Raising a lower bound with T1 and T2 operators, a few at a time: 6 electrons in 5 orbitals of ethyl formate with the three bonds at C4 in one plane

Ethyl formate (C₃H₆O₂, SMILES CCOC=O, with its heavy atoms numbered from the left), with the three bonds at C4 in one plane. Bond lengths in Å: C4–O5 1.20; C4–H11 1.10. We keep 6 electrons in 5 delocalized RHF/6-31G orbitals, named by their main parts, and freeze the other 34. Filled in the mean field: 1 = sp(O3) + σ(C4–H11), 2 = sp(O3) − σ(C4–H11), 3 = π(C4–O5). Empty: 4 = π*(C4–O5), 5 = σ*(C4–H11).

Let a_p and b_p remove an up and a down electron from orbital p, and E_pq = a_p†a_q + b_p†b_q. Then H = Σ h_pq E_pq + ½ Σ (pq|rs) (E_pq E_rs − δ_qr E_ps) is defined by these rounded integrals, with h_pq = h_qp and (pq|rs) = (qp|rs) = (rs|pq). Any others are set to zero. That can drop small repulsion integrals, apart from their mean field, which we add to h. With that and the rounding, this H is only a model of the active space. Energies are in millihartree.
h11 = −2769, h22 = −2680, h33 = −2304, h44 = −2167, h55 = −1811, h12 = 16, h15 = −151, h23 = 3, h25 = 174, h34 = −170
(11|11) = 548, (11|22) = 544, (11|33) = 290, (11|44) = 388, (11|55) = 448, (22|22) = 548, (22|33) = 298, (22|44) = 396, (22|55) = 482, (33|33) = 597, (33|44) = 506, (33|55) = 354, (44|44) = 541, (44|55) = 439, (55|55) = 638
(12|12) = 253, (13|13) = 5, (14|14) = 19, (15|15) = 73, (23|23) = 8, (24|24) = 29, (25|25) = 89, (34|34) = 147, (35|35) = 8, (45|45) = 24
(11|12) = 66, (11|15) = 13, (11|23) = −2, (11|25) = −32, (11|34) = 73, (22|12) = 29, (22|15) = 9, (22|25) = −26, (22|34) = 76, (33|12) = −58, (33|15) = 54, (33|25) = −49, (33|34) = −105, (44|12) = −57, (44|15) = 75, (44|25) = −76, (44|34) = 17, (55|12) = −178, (55|15) = 4, (55|25) = 8, (55|34) = 81
(12|15) = −8, (12|25) = −18, (12|34) = −20, (13|14) = 9, (13|23) = −6, (13|24) = −9, (13|35) = 5, (13|45) = 9, (14|23) = −9, (14|24) = −12, (14|35) = 9, (14|45) = 16, (15|25) = −77, (15|34) = 22, (23|24) = 14, (23|35) = −7, (23|45) = −12, (24|35) = −12, (24|45) = −21, (25|34) = −25, (35|45) = 12

E₀ is the lowest energy of this finite-basis H for N↑ = 3 up and N↓ = 3 down electrons. Write u_p = a_p†a_p and d_p = b_p†b_p for the occupations. ⟨H⟩ is linear in the moments, the expectation values of normal-ordered products, which make up the reduced density matrices (RDMs). As H is real, we can take the state to be real, so that a product and its adjoint have the same moment. We also average every state over exchanging up and down, so that ⟨d1⟩ = ⟨u1⟩ and so on. Minimizing ⟨H⟩ over all values of the moments that meet a chosen set of necessary conditions is a semidefinite program, and gives a lower bound (the variational 2-RDM method, or bootstrap).

The N-representability conditions that we impose are:
- Sum rules: ⟨(N↑ − 3)X⟩ = ⟨(N↓ − 3)X⟩ = 0, where X is 1, a_p†a_q or b_p†b_q.
- The square O†O has ⟨O†O⟩ ≥ 0 for every real combination O of the operators in a chosen basis, so that their moment matrix ⟨A†B⟩ is positive semidefinite. It has a block for each way of changing N↑ and N↓, up to exchanging them: a†a (with b†b and 1), a†b, aa, ba, a†a†, a†b†, a and a†. Complete blocks give the P (pair), Q (hole pair) and G (particle–hole) conditions.

For a cubic operator O, the three-body terms cancel in the anticommutator {O†, O} = O†O + OO†, which we take as its square. So ⟨{O†, O}⟩ ≥ 0 is one more condition on the same moments (Erdahl). Cubic operators in the basis get blocks of their own, with entries ⟨{A†, B}⟩. The blocks are a†aa (with b†ba) and b†aa, which if complete give the T2 condition, and aaa and baa, which give T1.

This H is small enough to diagonalize, so we do that first. To make a trial state, we take the main kets of the exact lowest state, and optimize and round their amplitudes. This trial state, which we don't normalize, gives an upper bound. In its kets, pq creates the singlet pair a_p†b_q† + a_q†b_p†, and pp creates a_p†b_p†.
ψ = 1000|11 22 33⟩ − 162|11 22 44⟩ − 51|11 33 55⟩ − 43|12 33 55⟩ − 38|22 33 55⟩ + 36|11 22 34⟩ − 18|11 33 44⟩ − 15|11 23 45⟩ + 11|13 22 45⟩ + 9|11 44 55⟩ − 9|22 33 44⟩ − 8|12 33 44⟩ + 8|12 44 55⟩ + 7|22 44 55⟩ − 4|11 25 44⟩ − 4|15 22 33⟩ + 3|11 25 34⟩ − 3|15 22 34⟩ + 3|15 22 44⟩ − 2|11 34 55⟩ − 2|12 34 55⟩ − 2|22 34 55⟩
Its energy is U ≈ −9857.952, and its correlation energy, counted from its first ket, is 41. The orbitals hold 1.99, 1.99, 1.94, 0.06 and 0.02 electrons. By the gap we mean U minus the lower bound, and by a gain or loss a rise or fall of the lower bound. We also use E₀ to judge our progress and decide when to stop.

We start with every linear and quadratic operator in the basis. The bound is then −9859.853.

At each step we look for single operators or small groups that would rule out the current minimizer, and shortlist them, mainly by cheap estimates that use ψ. We try each candidate by solving again, and keep the one that raises the bound most per operator. Those that we show or work through are picked afterwards: the winner, and a sample that favours large gains and violations. Choices are made before rounding, and ties or very near ties are broken arbitrarily. Gains, losses and computed bounds follow from the rounded gaps, so a very small gain or loss shows as zero. Moments, matrix entries, weights and other diagnostics are each rounded from unrounded values, so they can disagree in the last digits, or show as zero when small. Numbers are computed in floating point unless they are called proved. Proved bounds are rounded outwards, and the windows between them come from the printed numbers, as do percentages. By the minimizer we mean the optimal moments, taken near their analytic centre if they aren't unique.

The dual solution is a certificate: it writes ⟨H⟩ as the bound plus nonnegative terms, such as weighted squares. A term's slack is its value in ψ, so the slacks add up to the gap and show where the bound, or ψ, falls short. In a tight certificate, an operator's square can therefore have a large weight only if the operator nearly annihilates ψ. A certificate's split into squares isn't unique, so squares that we quote in different places can come from different splits. If a square averages to −v at the minimizer, forcing it up to zero should raise the bound by about kv²/2, where k is its stiffness. A new operator often gains more than that, since it allows other squares too. One extra solve gives the stiffness of every square: 1/k = gᵀ(∇²Φ)⁻¹g, where g is the gradient of that average with respect to the independent moments, and Φ = −μ Σ log det is the interior-point solver's barrier, summed over the blocks and scalar inequalities, at the central path's point with μ = gap/200.

Step 1. The gap is 1.901. We try 12 candidates, and show 5.
Terms with most slack, taking at most one from each block: the square of a2†a3 + b2†b3 + 0.99 a4†a5 + 0.99 b4†b5 + … with weight 39 has 0.74; the square of a3†b3† − 0.33 a2†b2† − 0.28 a1†b1† − 0.28 a3†b4† + … with weight 254 has 0.16.
(a) The minimizer has ⟨u4u5⟩ = 0.0025 (0.0003 in ψ) and ⟨u3u4⟩ = 0.0001 (0.0008 in ψ). For A = a5†a4a3, B = b1†b3a3 and C = b2†b3a3,
⟨{A†, A}⟩ = ⟨u5⟩ + ⟨u3u4⟩ − ⟨u3u5⟩ − ⟨u4u5⟩ = 0.0001
⟨{A†, B}⟩ = ⟨a1†b4†b5a3⟩ = −0.0040, ⟨{B†, B}⟩ = ⟨u1⟩ − ⟨u1u3⟩ − ⟨u1d3⟩ + ⟨u3d3⟩ = 0.03
⟨{A†, C}⟩ = ⟨a2†b4†b5a3⟩ = 0.0049, ⟨{B†, C}⟩ = ⟨a1†a2⟩ − ⟨u3a1†a2⟩ − ⟨d3a1†a2⟩ = −0.002, ⟨{C†, C}⟩ = ⟨u2⟩ − ⟨u2u3⟩ − ⟨u2d3⟩ + ⟨u3d3⟩ = 0.03
So O = A + 0.1B − 0.1C has ⟨{O†, O}⟩ = −0.0010, against 0.00059 in ψ.
Adding a5†a4a3, b1†b3a3 and b2†b3a3 would give the enlarged matrix the lowest eigenvalue −0.0011, whose eigenvector's square has stiffness 480000, which suggests a gain of 0.29. They gain 0.284, though none of them helps alone.
(b) The minimizer has ⟨u4⟩ = 0.0289 (0.0282 in ψ) and ⟨u3u4⟩ = 0.0001 (0.0008 in ψ). For A = b2a4a3 and B = b3a5a3,
⟨{A†, A}⟩ = 1 − ⟨u2⟩ − ⟨u3⟩ − ⟨u4⟩ + ⟨u2d3⟩ + ⟨u2d4⟩ + ⟨u3u4⟩ = 0.00006
⟨{A†, B}⟩ = ⟨a2†b4†b5a3⟩ = 0.0049, ⟨{B†, B}⟩ = 1 − 2⟨u3⟩ − ⟨u5⟩ + ⟨u3u5⟩ + ⟨u3d3⟩ + ⟨u3d5⟩ = 0.032
So O = A − 0.2B has ⟨{O†, O}⟩ = −0.00062, against 0.00059 in ψ.
Adding b2a4a3 and b3a5a3 would give eigenvalue −0.00068 and stiffness 780000, so we expect 0.18. They gain 0.208, though neither helps alone.
(c) The minimizer has ⟨u4d4⟩ = 0.0275 (0.0261 in ψ) and ⟨u3u4⟩ = 0.0001 (0.0008 in ψ). For A = b4†a4a3 and B = b5†a4a2,
⟨{A†, A}⟩ = ⟨u4⟩ + ⟨u3u4⟩ − ⟨u3d4⟩ − ⟨u4d4⟩ = 0
⟨{A†, B}⟩ = −⟨a2†b4†b5a3⟩ = −0.0049, ⟨{B†, B}⟩ = ⟨u5⟩ + ⟨u2u4⟩ − ⟨u2d5⟩ − ⟨u4d5⟩ = 0.030
So O = A + 0.2B has ⟨{O†, O}⟩ = −0.00076, against 0.00049 in ψ.
Adding b4†a4a3 and b5†a4a2 would give eigenvalue −0.00076 and stiffness 640000, so we expect 0.18. They gain 0.249, though neither helps alone.
Gains from other candidates: b4†a5a3, b5†a5a1 and b5†a5a2 → 0.191; b1a4a3, b2a4a3 and b3a5a3 → 0.386.
We keep b1a4a3, b2a4a3 and b3a5a3. The new certificate has b3a5a3 in the square of b2a4a3 − 0.91 b1a4a3 − 0.19 b3a5a3, with weight 277.

Step 2. The gap is 1.515. We try 20 candidates, and show 7.
The off-diagonal moments that lower the minimizer's energy most, relative to ψ, are ⟨a3†b3†b4a4⟩ = −0.1597 (−0.1573 in ψ; coefficient 294 in ⟨H⟩), ⟨a2†b3†b4a5⟩ = 0.024 (0.017 in ψ; coefficient −100 in ⟨H⟩) and ⟨a2†b2†b5a5⟩ = −0.0539 (−0.0506 in ψ; coefficient 178 in ⟨H⟩).
The minimizer has ⟨u4⟩ = 0.0291 (0.0282 in ψ) and ⟨d4a1†a2⟩ = 0.0012 (0.0006 in ψ; coefficient −228 in ⟨H⟩). For A = b2a4a3, B = b1a4a3, C = b4a5a3 and D = b3a5a3,
⟨{A†, A}⟩ = 1 − ⟨u2⟩ − ⟨u3⟩ − ⟨u4⟩ + ⟨u2d3⟩ + ⟨u2d4⟩ + ⟨u3u4⟩ = 0.000685
⟨{A†, B}⟩ = −⟨a1†a2⟩ + ⟨d3a1†a2⟩ + ⟨d4a1†a2⟩ = −0.000016, ⟨{B†, B}⟩ = 1 − ⟨u1⟩ − ⟨u3⟩ − ⟨u4⟩ + ⟨u1d3⟩ + ⟨u1d4⟩ + ⟨u3u4⟩ = 0.000507
⟨{A†, C}⟩ = ⟨a2†b4†b5a4⟩ = 0.000904, ⟨{B†, C}⟩ = ⟨a1†b4†b5a4⟩ = −0.00059, ⟨{C†, C}⟩ = 1 − ⟨u3⟩ − ⟨u4⟩ − ⟨u5⟩ + ⟨u3u5⟩ + ⟨u3d4⟩ + ⟨u4d5⟩ = 0.00190
⟨{A†, D}⟩ = ⟨a2†b4†b5a3⟩ = 0.00373, ⟨{B†, D}⟩ = ⟨a1†b4†b5a3⟩ = −0.00254, ⟨{C†, D}⟩ = −⟨a3†a4⟩ + ⟨d3a3†a4⟩ + ⟨d5a3†a4⟩ = 0.00630, ⟨{D†, D}⟩ = 1 − 2⟨u3⟩ − ⟨u5⟩ + ⟨u3u5⟩ + ⟨u3d3⟩ + ⟨u3d5⟩ = 0.0322
So O = A − 0.9B − 0.4C − 0.1D has ⟨{O†, O}⟩ = −0.00010, against 0.00048 in ψ.
Adding b4a5a3 would give eigenvalue −0.000051 and stiffness 2200000, so we expect 0.003. It gains 0.007.
Other candidates:
add | lowest eigenvector of the enlarged matrix | eigenvalue −v | eigenvector's square in ψ | k | kv²/2 | gain
b2†a4a3, b4†a3a2 | b2†a4a3 + 0.022 b4†a3a2 | −0.00053 | 0.00019 | 1300000 | 0.18 | 0.188
b3a4a1, b2a5a1, b3a4a2, b4a4a2, b2a5a2 | 0.6 b3a4a2 + 0.4 b2a5a2 − 0.3 b3a4a1 − 0.3 b2a5a1 + … | −0.0014 | 0.00030 | 540000 | 0.53 | 0.690
b4a4a1, b4a4a2, b4a5a3 | 0.9 b4a5a3 − 0.2 b2a4a3 − 0.2 b4a4a2 + 0.1 b1a4a3 + … | −0.0011 | 0.00039 | 290000 | 0.18 | 0.246
b4a3a2 | 0.7 b2a4a3 − 0.7 b1a4a3 − 0.2 b4a3a2 − 0.1 b3a5a3 | −0.000049 | 0.00013 | 3900000 | 0.005 | 0.013
b3a4a2 | 0.7 b2a4a3 − 0.6 b1a4a3 + 0.3 b3a4a2 − 0.2 b3a5a3 | −0.00014 | 0.00033 | 1000000 | 0.010 | 0.034
b2a5a2 | 0.7 b2a4a3 − 0.6 b1a4a3 + 0.2 b2a5a2 − 0.2 b3a5a3 | −0.000073 | 0.00012 | 8600000 | 0.023 | 0.032
We keep b3a4a1, b2a5a1, b3a4a2, b4a4a2 and b2a5a2. The new certificate has b4a4a2 in the square of b2a5a2 − 0.98 b1a4a3 − 0.86 b2a5a1 + 0.69 b3a4a2 + 0.15 b4a4a2 + …, with weight 206, and its cross terms with b4a4a2 supply 44 of the coefficient 68 of ⟨d4a3†a4⟩ in ⟨H⟩.

Step 3. The gap is 0.825. We try 19 candidates, and show 7.
Off the diagonal, the energy is lowered most by ⟨a3†a4⟩ = 0.0299 (0.0292 in ψ; coefficient −680 in ⟨H⟩), ⟨a2†b3†b4a5⟩ = 0.021 (0.017 in ψ; coefficient −100 in ⟨H⟩) and ⟨a1†b3†b4a5⟩ = −0.018 (−0.014 in ψ; coefficient 88 in ⟨H⟩).
The minimizer has ⟨u4⟩ = 0.0289 (0.0282 in ψ) and ⟨d3a3†a4⟩ = 0.0359 (0.0350 in ψ; coefficient −420 in ⟨H⟩). For A = b3a5a4, B = b2a4a3, C = b1a4a3 and D = b3a5a3,
⟨{A†, A}⟩ = 1 − ⟨u3⟩ − ⟨u4⟩ − ⟨u5⟩ + ⟨u3d4⟩ + ⟨u3d5⟩ + ⟨u4u5⟩ = 0.00141
⟨{A†, B}⟩ = −⟨a2†b3†b5a3⟩ = 0.00058, ⟨{B†, B}⟩ = 1 − ⟨u2⟩ − ⟨u3⟩ − ⟨u4⟩ + ⟨u2d3⟩ + ⟨u2d4⟩ + ⟨u3u4⟩ = 0.00079
⟨{A†, C}⟩ = −⟨a1†b3†b5a3⟩ = −0.00041, ⟨{B†, C}⟩ = −⟨a1†a2⟩ + ⟨d3a1†a2⟩ + ⟨d4a1†a2⟩ = −0.00004, ⟨{C†, C}⟩ = 1 − ⟨u1⟩ − ⟨u3⟩ − ⟨u4⟩ + ⟨u1d3⟩ + ⟨u1d4⟩ + ⟨u3u4⟩ = 0.00086
⟨{A†, D}⟩ = −⟨a3†a4⟩ + ⟨d3a3†a4⟩ + ⟨u5a3†a4⟩ = 0.00642, ⟨{B†, D}⟩ = ⟨a2†b4†b5a3⟩ = 0.00404, ⟨{C†, D}⟩ = ⟨a1†b4†b5a3⟩ = −0.00285, ⟨{D†, D}⟩ = 1 − 2⟨u3⟩ − ⟨u5⟩ + ⟨u3u5⟩ + ⟨u3d3⟩ + ⟨u3d5⟩ = 0.0314
So O = A + 0.9B − 0.6C − 0.4D has ⟨{O†, O}⟩ = −0.00045, against 0.00024 in ψ.
Adding b3a5a4 would give eigenvalue −0.00041 and stiffness 480000, so we expect 0.040. It gains 0.049.
Other candidates:
add | eigenvector | −v | in ψ | k | kv²/2 | gain
b3†a4a3, b5†a5a4 | 0.9 b5†a5a4 + 0.4 b3†a4a3 | −0.00014 | 0.000051 | 430000 | 0.004 | 0.006
b1a5a1 | 0.6 b3a4a2 + 0.4 b1a5a1 + 0.4 b2a4a3 − 0.3 b2a5a1 + … | −0.00016 | 0.00030 | 1900000 | 0.024 | 0.044
b3a3a2, b5a4a3, b4a5a3 | 0.6 b4a5a3 + 0.5 b5a4a3 − 0.4 b4a4a2 − 0.3 b2a4a3 + … | −0.00084 | 0.00012 | 210000 | 0.074 | 0.138
b4a3a2 | 0.5 b4a3a2 − 0.5 b3a4a2 + 0.4 b1a4a3 − 0.4 b2a5a2 + … | −0.00021 | 0.00018 | 520000 | 0.011 | 0.031
b5a4a3 | 0.6 b2a4a3 − 0.5 b5a4a3 + 0.4 b3a4a2 − 0.3 b1a4a3 + … | −0.00014 | 0.00028 | 950000 | 0.009 | 0.017
b4a5a4 | 0.5 b2a5a2 − 0.5 b2a5a1 − 0.4 b3a4a2 + 0.05 b4a5a4 + … | −0.00043 | 0.00030 | 730000 | 0.067 | 0.106
We keep b4a5a4, which takes three electrons from π*(C4–O5) and σ*(C4–H11).

Step 4. The gap is 0.719. We try 21 candidates, and show 6.
Terms with most slack: the square of a3†a4 + b3†b4 − 0.97 u3 + 2.59 + … with weight 60 has 0.20; the square of b2a4a3 − 0.87 b1a4a3 + 0.82 b3a4a2 + 0.75 b2a5a2 + … with weight 187 has 0.09.
The minimizer has ⟨u4⟩ = 0.0287 (0.0282 in ψ) and ⟨u5⟩ = 0.0090 (0.0086 in ψ). For A = b4a5a3, B = b4a4a2, C = b4a4a1 and D = b4a5a4,
⟨{A†, A}⟩ = 1 − ⟨u3⟩ − ⟨u4⟩ − ⟨u5⟩ + ⟨u3u5⟩ + ⟨u3d4⟩ + ⟨u4d5⟩ = 0.002490
⟨{A†, B}⟩ = ⟨a2†a4†a5a3⟩ = 0.00502, ⟨{B†, B}⟩ = 1 − ⟨u2⟩ − 2⟨u4⟩ + ⟨u2u4⟩ + ⟨u2d4⟩ + ⟨u4d4⟩ = 0.0297
⟨{A†, C}⟩ = ⟨a1†a4†a5a3⟩ = −0.00400, ⟨{B†, C}⟩ = −⟨a1†a2⟩ + ⟨u4a1†a2⟩ + ⟨d4a1†a2⟩ = −0.0027, ⟨{C†, C}⟩ = 1 − ⟨u1⟩ − 2⟨u4⟩ + ⟨u1u4⟩ + ⟨u1d4⟩ + ⟨u4d4⟩ = 0.0287
⟨{A†, D}⟩ = −⟨a3†a4⟩ + ⟨u5a3†a4⟩ + ⟨d4a3†a4⟩ = −0.0354, ⟨{B†, D}⟩ = ⟨a2†a5⟩ − ⟨u4a2†a5⟩ − ⟨d4a2†a5⟩ = −0.0005, ⟨{C†, D}⟩ = ⟨a1†a5⟩ − ⟨u4a1†a5⟩ − ⟨d4a1†a5⟩ = −0.0038, ⟨{D†, D}⟩ = 1 − 2⟨u4⟩ − ⟨u5⟩ + ⟨u4u5⟩ + ⟨u4d4⟩ + ⟨u4d5⟩ = 0.963
So O = A − 0.16B + 0.13C + 0.04D has ⟨{O†, O}⟩ = −0.00012, against 0.00017 in ψ.
Adding b4a4a1 and b4a5a3 would give eigenvalue −0.00054 and stiffness 580000, so we expect 0.085. They gain 0.135, and separately they gain 0.065 and 0.026.
Other candidates:
add | eigenvector | −v | in ψ | k | kv²/2 | gain
b3a3a1 | 0.7 b3a4a1 − 0.6 b3a4a2 + 0.3 b3a5a3 − 0.03 b3a3a1 + … | −0.00034 | 0.00012 | 1500000 | 0.087 | 0.098
b3a3a1, b5a4a3, b4a5a3 | 0.6 b4a5a3 + 0.4 b5a4a3 − 0.4 b2a4a3 + 0.3 b1a4a3 + … | −0.00070 | 0.00017 | 390000 | 0.10 | 0.179
b4a3a1 | 0.5 b3a4a1 − 0.5 b3a4a2 − 0.4 b2a4a3 − 0.4 b4a3a1 + … | −0.00017 | 0.00019 | 1100000 | 0.016 | 0.039
b4a4a1 | 0.6 b3a4a1 − 0.6 b3a4a2 + 0.3 b3a5a3 + 0.1 b4a4a1 + … | −0.00024 | 0.00020 | 1500000 | 0.043 | 0.065
b5a4a3, b4a5a3 | 0.7 b4a5a3 − 0.4 b2a4a3 + 0.4 b5a4a3 + 0.4 b1a4a3 + … | −0.00050 | 0.00027 | 380000 | 0.048 | 0.059
We keep b3a3a1, which takes three electrons from sp(O3) + σ(C4–H11) and π(C4–O5). The new certificate has b3a3a1 in the square of b2a4a3 + 0.83 b3a4a2 − 0.8 b3a4a1 + 0.03 b3a3a1 + …, with weight 182, and its cross terms with b3a3a1 supply −11 of the coefficient −36 of ⟨a1†b3†b2a4⟩ in ⟨H⟩.

Step 5. The gap is 0.621. We try 21 candidates, and show 7.
Slack in each block or other part of the certificate, leaving out any that rounds to zero: a†a 0.30, a†b 0.08, ba 0.06, a†a† 0.01, a†b† 0.08, baa 0.09.
add | eigenvector | −v | in ψ | k | kv²/2 | gain
b1†a3a1, b2†a3a2 | 0.7 b1†a3a1 + 0.7 b2†a3a2 | −0.000063 | 0.000037 | 2000000 | 0.004 | 0.003
b4a3a1 | 0.6 b2a5a2 − 0.5 b2a5a1 − 0.4 b1a4a3 + 0.2 b4a3a1 + … | −0.000020 | 0.000082 | 6400000 | 0.001 | 0.005
b4a4a1 | 0.6 b3a4a2 − 0.5 b3a4a1 + 0.3 b2a5a2 + 0.1 b4a4a1 + … | −0.000030 | 0.000072 | 3100000 | 0.001 | 0.004
b4a4a1, b5a4a3, b4a5a3 | 0.6 b4a5a3 + 0.5 b5a4a3 − 0.4 b2a4a3 + 0.3 b1a4a3 + … | −0.00079 | 0.000045 | 370000 | 0.12 | 0.100
b1a5a1 | 0.6 b2a5a1 − 0.5 b1a5a1 − 0.4 b2a4a3 − 0.3 b3a4a2 + … | −0.00018 | 0.00018 | 1800000 | 0.029 | 0.055
b5a4a3, b4a5a3 | 0.6 b4a5a3 + 0.5 b5a4a3 − 0.4 b2a4a3 + 0.4 b1a4a3 + … | −0.00062 | 0.00019 | 410000 | 0.079 | 0.081
b4a5a3 | 0.6 b4a5a3 − 0.6 b2a4a3 + 0.5 b1a4a3 + 0.2 b3a5a3 + … | −0.00035 | 0.00010 | 560000 | 0.034 | 0.041
We keep b1a5a1, which takes three electrons from sp(O3) + σ(C4–H11) and σ*(C4–H11). Since b1a5a1 takes an electron from the nearly empty σ*(C4–H11), and its adjoint puts an electron into the nearly full sp(O3) + σ(C4–H11), both nearly annihilate ψ, and its square averages to only 0.0032 there. The new certificate has b1a5a1 in the square of b2a5a1 − 0.8 b2a5a2 + 0.42 b1a4a3 − 0.3 b1a5a1 + …, with weight 608, and its cross terms with b1a5a1 supply −363 of the coefficient −712 of ⟨d5a1†a2⟩ in ⟨H⟩.

Step 6. The gap is 0.566. We try 20 candidates, and show 7.
add | eigenvector | −v | in ψ | k | kv²/2 | gain
b3†a5a4, b4†a5a4 | b4†a5a4 − 0.04 b3†a5a4 | −0.000043 | 0.000044 | 1200000 | 0.001 | 0.002
b5a2a1 | 0.7 b2a5a1 − 0.5 b1a5a1 − 0.3 b5a2a1 − 0.3 b3a4a2 + … | −0.000025 | 0.00016 | 3300000 | 0.001 | 0.002
b3a3a2, b5a4a3, b4a5a3 | 0.6 b4a5a3 + 0.5 b5a4a3 − 0.4 b2a4a3 − 0.3 b4a4a2 + … | −0.00068 | 0.000042 | 430000 | 0.10 | 0.115
b1a5a2 | 0.7 b1a5a2 − 0.4 b2a5a2 − 0.4 b1a5a1 − 0.3 b2a4a3 + … | −0.00033 | 0.000059 | 1400000 | 0.076 | 0.134
b5a4a3 | 0.6 b2a4a3 − 0.5 b5a4a3 + 0.4 b3a4a2 − 0.3 b3a4a1 + … | −0.00021 | 0.000070 | 900000 | 0.020 | 0.034
b5a4a3, b4a5a3 | 0.6 b4a5a3 + 0.5 b5a4a3 − 0.5 b2a4a3 + 0.3 b1a4a3 + … | −0.00055 | 0.00017 | 470000 | 0.071 | 0.087
b4a5a3 | 0.6 b2a4a3 − 0.6 b4a5a3 − 0.5 b1a4a3 − 0.2 b3a5a3 + … | −0.00027 | 0.00010 | 660000 | 0.024 | 0.036
We keep b1a5a2, which takes three electrons from sp(O3) + σ(C4–H11), sp(O3) − σ(C4–H11) and σ*(C4–H11). Since b1a5a2 takes an electron from the nearly empty σ*(C4–H11), and its adjoint puts an electron into the nearly full sp(O3) + σ(C4–H11), both nearly annihilate ψ, and its square averages to only 0.0023 there. The new certificate has b1a5a2 in the square of b2a5a2 − 0.91 b2a5a1 − 0.72 b1a5a2 + 0.62 b1a5a1 + …, with weight 409, and its cross terms with b1a5a2 supply −588 of the coefficient −712 of ⟨d5a1†a2⟩ in ⟨H⟩.

Step 7. The gap is 0.432. We try 19 candidates, and show 7.
Terms with most slack: the square of a3†a4 + b3†b4 + 0.89 a2†a5 + 2.22 + … with weight 63 has 0.13; the square of a3†b3 + 0.81 a1†b1 + 0.77 a2†b2 − 0.75 a1†b2 + … with weight 120 has 0.043.
add | eigenvector | −v | in ψ | k | kv²/2 | gain
b1†a3a1, b2†a3a2 | 0.7 b2†a3a2 + 0.7 b1†a3a1 | −0.000044 | 0.000037 | 5100000 | 0.005 | 0.007
b4a4a1, b5a4a3, b4a5a3 | 0.6 b4a5a3 + 0.4 b5a4a3 − 0.4 b2a4a3 + 0.3 b1a4a3 + … | −0.00068 | 0.000024 | 580000 | 0.13 | 0.133
b5a4a3 | 0.5 b5a4a3 − 0.5 b2a4a3 + 0.4 b1a4a3 − 0.4 b3a4a2 + … | −0.00021 | 0.000041 | 1100000 | 0.024 | 0.042
b5a4a3, b4a5a3 | 0.5 b4a5a3 − 0.5 b2a4a3 + 0.4 b5a4a3 + 0.3 b1a4a3 + … | −0.00051 | 0.00015 | 740000 | 0.10 | 0.107
b5a4a3, b3a5a4 | 0.6 b3a5a4 − 0.4 b5a4a3 + 0.3 b2a4a3 + 0.3 b3a4a2 + … | −0.00049 | 0.000037 | 420000 | 0.050 | 0.058
b4a5a3 | 0.6 b4a5a3 − 0.5 b2a4a3 + 0.4 b1a4a3 + 0.3 b2a5a2 + … | −0.00033 | 0.00010 | 800000 | 0.044 | 0.052
b3a5a4 | 0.7 b3a5a4 + 0.3 b2a5a2 + 0.3 b2a4a3 − 0.2 b3a4a1 + … | −0.00032 | 0.000045 | 550000 | 0.028 | 0.032
We keep b5a4a3 and b4a5a3. The new certificate has b4a5a3 in the square of b2a4a3 + 0.97 b3a4a2 − 0.82 b3a4a1 − 0.54 b3a5a3 − 0.42 b4a5a3 + …, with weight 148, and its cross terms with b4a5a3 supply 67 of the coefficient 324 of ⟨d5a3†a4⟩ in ⟨H⟩.

Step 8. The gap is 0.325. We try 16 candidates, and show 10.
Slack by part: a†a 0.187, a†b 0.043, ba 0.011, a†a† 0.001, a†b† 0.020, baa 0.063.
add | eigenvector | −v | in ψ | k | kv²/2 | gain
b1†a3a1, b2†a3a2 | 0.7 b2†a3a2 + 0.7 b1†a3a1 | −0.000053 | 0.000038 | 5300000 | 0.007 | 0.008
b1†a3a1, b2†a3a2, b3†a4a3 | 0.7 b2†a3a2 + 0.7 b1†a3a1 + 0.2 b3†a4a3 | −0.00010 | 0.000028 | 4900000 | 0.025 | 0.024
b4a3a1 | 0.7 b3a4a2 − 0.6 b3a4a1 − 0.2 b3a5a3 − 0.2 b4a3a1 + … | −0.000022 | 0.000074 | 8400000 | 0.002 | 0.004
b4a4a1 | 0.7 b4a5a3 + 0.5 b5a4a3 + 0.3 b4a4a1 − 0.2 b2a4a3 + … | −0.00019 | 0.000041 | 440000 | 0.008 | 0.026
b4a4a1, b5a5a1, b5a5a2 | 0.7 b5a5a2 − 0.6 b5a5a1 + 0.3 b4a4a1 + 0.1 b2a5a2 + … | −0.00033 | 0.000030 | 770000 | 0.042 | 0.087
b5a5a1 | 0.5 b4a5a3 + 0.5 b2a5a2 − 0.4 b3a4a2 + 0.1 b5a5a1 + … | −0.000033 | 0.000071 | 3000000 | 0.002 | 0.011
b5a5a1, b3a3a2, b5a5a2 | 0.7 b5a5a2 − 0.6 b5a5a1 − 0.2 b4a4a2 + 0.2 b2a5a2 + … | −0.00035 | 0.000016 | 700000 | 0.043 | 0.087
b5a5a1, b5a5a2 | 0.6 b5a5a2 − 0.5 b4a5a3 − 0.5 b5a5a1 − 0.4 b5a4a3 + … | −0.00027 | 0.000017 | 760000 | 0.028 | 0.059
b3a3a2 | 0.7 b4a5a3 + 0.5 b5a4a3 − 0.3 b4a4a2 − 0.04 b3a3a2 + … | −0.00015 | 0.000043 | 540000 | 0.006 | 0.021
b3a5a4 | 0.7 b3a5a4 − 0.4 b5a4a3 + 0.3 b3a4a2 − 0.2 b3a4a1 + … | −0.00010 | 0.000035 | 390000 | 0.002 | 0.003
We keep b5a5a1 and b5a5a2. The new certificate has b5a5a1 in the square of b2a4a3 + 0.72 b5a5a2 − 0.68 b5a4a3 − 0.65 b5a5a1 + …, with weight 263, and its cross terms with b5a5a1 supply −245 of the coefficient −404 of ⟨u5a1†a2⟩ in ⟨H⟩.

Step 9. The gap is 0.266. We try 14 candidates, and show 6.
Terms with most slack: the square of a3†a4 + b3†b4 − 0.45 u3 + 1.46 + … with weight 108 has 0.06; the square of a3†b4 − 0.82 a2†b5 − 0.79 a1†b1 − 0.74 a3†b3 + … with weight 69 has 0.032.
add | eigenvector | −v | in ψ | k | kv²/2 | gain
b3†a4a3, b5†a5a4 | 0.9 b5†a5a4 + 0.4 b3†a4a3 | −0.00011 | 0.000065 | 570000 | 0.003 | 0.005
b3a3a2 | 0.7 b5a5a2 − 0.5 b5a5a1 − 0.3 b4a4a2 − 0.05 b3a3a2 + … | −0.00013 | 0.000025 | 2200000 | 0.019 | 0.028
b4a4a1 | 0.6 b5a5a1 − 0.6 b5a5a2 − 0.4 b4a4a1 − 0.2 b4a5a3 + … | −0.00012 | 0.000038 | 2800000 | 0.020 | 0.028
b4a3a2 | 0.6 b2a4a3 − 0.4 b1a4a3 − 0.3 b5a4a3 − 0.2 b4a3a2 + … | −0.000015 | 0.000030 | 4400000 | <0.001 | 0.002
b1a5a4, b2a5a4 | 0.5 b2a5a4 − 0.4 b1a5a4 − 0.3 b4a5a3 + 0.3 b3a4a2 + … | −0.000012 | 0.000042 | 310000 | <0.001 | 0.000
b3a5a4 | 0.8 b3a5a4 − 0.5 b5a4a3 + 0.3 b4a5a3 − 0.1 b3a5a3 + … | −0.00016 | 0.000032 | 670000 | 0.009 | 0.018
We keep b3a3a2, which takes three electrons from sp(O3) − σ(C4–H11) and π(C4–O5). To see why b4a4a2 and b3a3a2 go together, note that b4a4a2|11 22 44⟩ = b3a3a2|11 22 33⟩. These kets have amplitudes −162 and 1000 in ψ, so they cancel in b4a4a2 + 0.16 b3a3a2. Its square averages to 0.0042 in ψ, against 0.030 for b4a4a2 alone.

Step 10. The gap is 0.238. We try 13 candidates, and show 7.
add | eigenvector | −v | in ψ | k | kv²/2 | gain
b3†a4a3, b5†a5a4 | 0.9 b5†a5a4 + 0.4 b3†a4a3 | −0.000086 | 0.000052 | 840000 | 0.003 | 0.005
b5a2a1 | 0.5 b2a5a2 + 0.4 b3a4a2 − 0.4 b3a4a1 − 0.2 b5a2a1 + … | −0.0000067 | 0.000026 | 16000000 | <0.001 | 0.002
b4a3a1 | 0.7 b3a4a2 − 0.5 b3a4a1 + 0.2 b2a5a2 − 0.1 b4a3a1 + … | −0.000012 | 0.000041 | 11000000 | 0.001 | 0.002
b5a3a1, b5a3a2 | 0.6 b3a4a2 − 0.4 b3a4a1 + 0.3 b5a3a2 + 0.3 b2a4a3 + … | −0.0000062 | 0.000036 | 890000 | <0.001 | 0.000
b4a4a1 | 0.4 b2a4a3 − 0.4 b5a4a3 − 0.4 b4a5a3 − 0.4 b4a4a1 + … | −0.000027 | 0.000032 | 4900000 | 0.002 | 0.005
b4a3a2 | 0.6 b2a4a3 − 0.4 b1a4a3 − 0.3 b4a3a2 − 0.3 b4a5a3 + … | −0.000046 | 0.000067 | 1700000 | 0.002 | 0.007
b3a5a4 | 0.9 b3a5a4 − 0.3 b5a4a3 + 0.3 b4a5a3 − 0.1 b4a4a2 + … | −0.00015 | 0.000030 | 1200000 | 0.014 | 0.029
We keep b3a5a4, which takes three electrons from π(C4–O5), π*(C4–O5) and σ*(C4–H11). Note that (b3a5a4)†|11 22 34⟩ = −(b4a5a4)†|11 22 33⟩. These kets have amplitudes 36 and 1000 in ψ, so they cancel in the adjoint of b3a5a4 + 0.036 b4a5a4. Its square averages to 0.000044 in ψ, against 0.0013 for b3a5a4 alone. The new certificate has b3a5a4 in the square of b3a5a4 + 0.4 b4a5a3 − 0.32 b2a4a3 + 0.2 b1a4a3 + …, with weight 239, and its cross terms with b3a5a4 supply 192 of the coefficient 294 of ⟨a3†b4†b3a4⟩ in ⟨H⟩.

Step 11. The gap is 0.209. We try 15 candidates.
Slack by part: a†a 0.101, a†b 0.041, ba 0.008, a†a† 0.004, a†b† 0.014, baa 0.041.
As a check, we then solve for each operator not yet in block baa, with these gains: b1a2a1 → 0.001; b2a2a1 → 0.002; b3a2a1 → 0.000; b4a2a1 → 0.000; b5a2a1 → 0.001; b1a3a1 → 0.000; b2a3a1 → 0.000; b4a3a1 → 0.001; b5a3a1 → 0.000; b1a4a1 → 0.000; b2a4a1 → 0.000; b4a4a1 → 0.006; b5a4a1 → 0.000; b3a5a1 → 0.000; b4a5a1 → 0.000; b1a3a2 → 0.000; b2a3a2 → 0.000; b4a3a2 → 0.016; b5a3a2 → 0.000; b1a4a2 → 0.000; b2a4a2 → 0.000; b5a4a2 → 0.000; b3a5a2 → 0.000; b4a5a2 → 0.000; b3a4a3 → 0.000; b4a4a3 → 0.000; b1a5a3 → 0.000; b2a5a3 → 0.000; b5a5a3 → 0.000; b1a5a4 → 0.000; b2a5a4 → 0.000; b5a5a4 → 0.000.
The best of these is also the best of our candidates. We keep b4a3a2, which takes three electrons from sp(O3) − σ(C4–H11), π(C4–O5) and π*(C4–O5).

Step 12. The gap is 0.193. We try 14 candidates, and show 3.
Terms with most slack: the square of a2†a5 + b2†b5 − 0.91 a1†a5 − 0.91 b1†b5 + … with weight 251 has 0.036; the square of b2a4a3 − 0.76 b1a4a3 + 0.58 b2a5a2 − 0.52 b2a5a1 + … with weight 256 has 0.020.
add | eigenvector | −v | in ψ | k | kv²/2 | gain
b5a2a1 | 0.5 b5a4a3 − 0.5 b2a4a3 + 0.4 b1a4a3 − 0.3 b5a2a1 + … | −0.000014 | 0.000031 | 6500000 | 0.001 | 0.002
b4a3a1 | 0.5 b4a3a2 − 0.5 b2a4a3 + 0.4 b1a4a3 − 0.4 b4a3a1 + … | −0.000056 | 0.000024 | 2500000 | 0.004 | 0.012
b4a4a1 | 0.4 b2a5a1 − 0.4 b4a5a3 − 0.4 b2a5a2 − 0.3 b4a4a1 + … | −0.000010 | 0.000029 | 9300000 | <0.001 | 0.003
We keep b4a3a1, which takes three electrons from sp(O3) + σ(C4–H11), π(C4–O5) and π*(C4–O5). The new certificate has b4a3a1 in the square of b3a5a4 + 0.72 b4a5a3 − 0.55 b2a4a3 − 0.34 b4a3a1 + …, with weight 175, and its cross terms with b4a3a1 supply 85 of the coefficient 196 of ⟨u3a1†a5⟩ in ⟨H⟩.

Step 13. The gap is 0.181. We try 21 candidates, and show 7.
add | eigenvector | −v | in ψ | k | kv²/2 | gain
b4†a4a3, b5†a4a2, b5†a5a4 | 0.9 b5†a5a4 + 0.3 b4†a4a3 + 0.07 b5†a4a2 | −0.000049 | 0.000093 | 970000 | 0.001 | 0.001
b5†a4a2, b5†a5a3, b5†a5a4 | 0.9 b5†a5a4 − 0.3 b5†a5a3 + 0.08 b5†a4a2 | −0.000066 | 0.00010 | 640000 | 0.001 | 0.002
b5†a4a2, b5†a5a4 | b5†a5a4 + 0.04 b5†a4a2 | −0.0000043 | 0.000049 | 1500000 | <0.001 | 0.000
b2a2a1 | 0.6 b5a5a2 − 0.5 b5a5a1 − 0.4 b5a4a3 − 0.003 b2a2a1 + … | −0.0000036 | 0.0000084 | 130000000 | 0.001 | 0.002
b5a3a1, b5a3a2 | 0.6 b5a4a3 + 0.3 b3a4a2 − 0.3 b2a4a3 + 0.3 b5a3a2 + … | −0.0000062 | 0.000022 | 460000 | <0.001 | 0.000
b4a4a1 | 0.5 b4a4a1 + 0.4 b4a5a3 + 0.4 b5a4a3 − 0.3 b5a5a1 + … | −0.000033 | 0.000062 | 3100000 | 0.002 | 0.005
b4a5a1, b4a5a2, b5a5a3 | 0.5 b5a5a2 − 0.4 b5a5a1 − 0.3 b3a4a2 − 0.3 b2a4a3 + … | −0.000010 | 0.000025 | 590000 | <0.001 | 0.000
We keep b4a4a1, which takes three electrons from sp(O3) + σ(C4–H11) and π*(C4–O5). Note that b4a4a1|11 22 44⟩ = b3a3a1|11 22 33⟩. These kets have amplitudes −162 and 1000 in ψ, so they cancel in b4a4a1 + 0.16 b3a3a1. Its square averages to 0.0034 in ψ, against 0.029 for b4a4a1 alone. The new certificate has b4a4a1 in the square of b2a5a2 − 0.94 b2a5a1 − 0.84 b1a5a2 + 0.58 b4a4a1 + …, with weight 117.

Step 14. The gap is 0.176. We try 25 candidates, and show 7.
Gains from some candidates: b1†a3a1, b2†a3a2, b3†a4a3 and b4†a4a3 → 0.006; b4†a4a3, b5†a4a2 and b5†a5a4 → 0.002; b5†a4a1, b5†a4a2, b5†a5a3 and b5†a5a4 → 0.014; b5†a4a2 and b5†a5a4 → 0.000; b1a2a1 → 0.003; b2a2a1 → 0.003; b5a3a1, b5a3a2, b5a4a2 and b5a5a3 → 0.008.
A larger group can help where its members can't. So when progress is slow, we may also add many of a block's operators at once, and repeatedly drop those that the certificate needs least. Of the groups along the way that are small enough for one step (never over 14) and keep over 15% of the gain that the pruning starts with, we take the one that gains most per operator. Blocks that are hardly violated or lack fewer than four operators are left out. A dash means that the operators added gain too little to be worth pruning, or that pruning left no such group. In block a†aa the pruning starts from only 64 of the missing operators.
block | lowest eigenvalue if complete | missing operators | gain from all | group left by pruning | its gain | per operator
a†aa | −0.00054 | 175 | 0.148 | – | – | –
b†aa | −0.00046 | 50 | 0.111 | b1†a5a4, b2†a5a4, b3†a5a1, b3†a5a2, b3†a4a3, b4†a5a1, b4†a5a2, b4†a4a3, b5†a3a1, b5†a4a1, b5†a3a2, b5†a4a2 | 0.067 | 0.0056
baa | −0.00046 | 29 | 0.099 | b1a3a1, b2a3a1, b5a4a1, b3a5a1, b1a3a2, b2a3a2, b5a4a2, b3a5a2, b4a4a3, b1a5a3, b2a5a3, b5a5a3, b1a5a4, b2a5a4 | 0.057 | 0.0041
We keep b1†a5a4, b2†a5a4, b3†a5a1, b3†a5a2, b3†a4a3, b4†a5a1, b4†a5a2, b4†a4a3, b5†a3a1, b5†a4a1, b5†a3a2 and b5†a4a2.

With 33 operators added, the bound is −9858.061 and the gap is 0.109. We stop here, because little is left to gain in this way.

To judge what completing one block would gain, we can add up kv²/2 over the negative eigenvectors that it would have at the last minimizer:
block | lowest eigenvalue | Σ kv²/2 | gain
a†aa | −0.00033 | 0.042 | 0.081
b†aa | −0.00011 | 0.004 | 0.044
aaa | 0 | 0 | 0.000
baa | −0.00010 | 0.003 | 0.032
Completing every cubic block would leave a gap of 0.028.

To see which of the first 13 choices still matter, we take each out of the final basis in turn:
operators | gain when added | loss if removed now
b1a4a3, b2a4a3, b3a5a3 | 0.386 | 0.035
b3a4a1, b2a5a1, b3a4a2, b4a4a2, b2a5a2 | 0.690 | 0.047
b4a5a4 | 0.106 | 0.018
b3a3a1 | 0.098 | 0.003
b1a5a1 | 0.055 | 0.009
b1a5a2 | 0.134 | 0.008
b5a4a3, b4a5a3 | 0.107 | 0.031
b5a5a1, b5a5a2 | 0.059 | 0.008
b3a3a2 | 0.028 | 0.004
b3a5a4 | 0.029 | 0.013
b4a3a2 | 0.016 | 0.017
b4a3a1 | 0.012 | 0.012
b4a4a1 | 0.005 | 0.002

The sum-of-squares certificate for the conditions that we chose, rounded to rational numbers and verified in exact arithmetic, proves E₀ ≥ −9858.061. These are some of its main squares:
weight | operator | slack
710 | a3†b3† + 0.16 a4†b4† − 0.09 a3†b4† − 0.09 a4†b3† + … | 0.009
362 | b4†a4a3 + 0.97 b4†a5a2 − 0.84 b4†a5a1 + 0.1 b5†a4a2 + … | 0.007
259 | b4a5a3 + 0.61 b3a5a4 + 0.42 b4a3a2 − 0.32 b4a3a1 + … | 0.005
117 | b3a5a4 − 0.51 b5a4a3 + 0.46 b5a5a2 − 0.37 b5a5a1 + … | 0.003
67 | b4a3a2 − 0.77 b3a4a2 + 0.62 b5a5a2 − 0.6 b4a3a1 + … | 0.006
36 | b2a5a1 − 0.92 b2a5a2 + 0.87 b1a5a2 − 0.84 b1a5a1 + … | 0.003
Note that a3†b3†|11 22 44⟩ = a4†b4†|11 22 33⟩. These kets have amplitudes −162 and 1000 in ψ, so they cancel in a3†b3† + 0.16 a4†b4†. Its square averages to 0.00005 in ψ, against 0.026 for a3†b3† alone.

With the trial state, we have proved −9858.061 ≤ E₀ ≤ −9857.951, a window of 0.110, or 0.27% of ψ's correlation energy. Our earlier diagonalization gave E₀ ≈ −9857.979, so the lower bound is off by 0.082 and the upper by 0.028.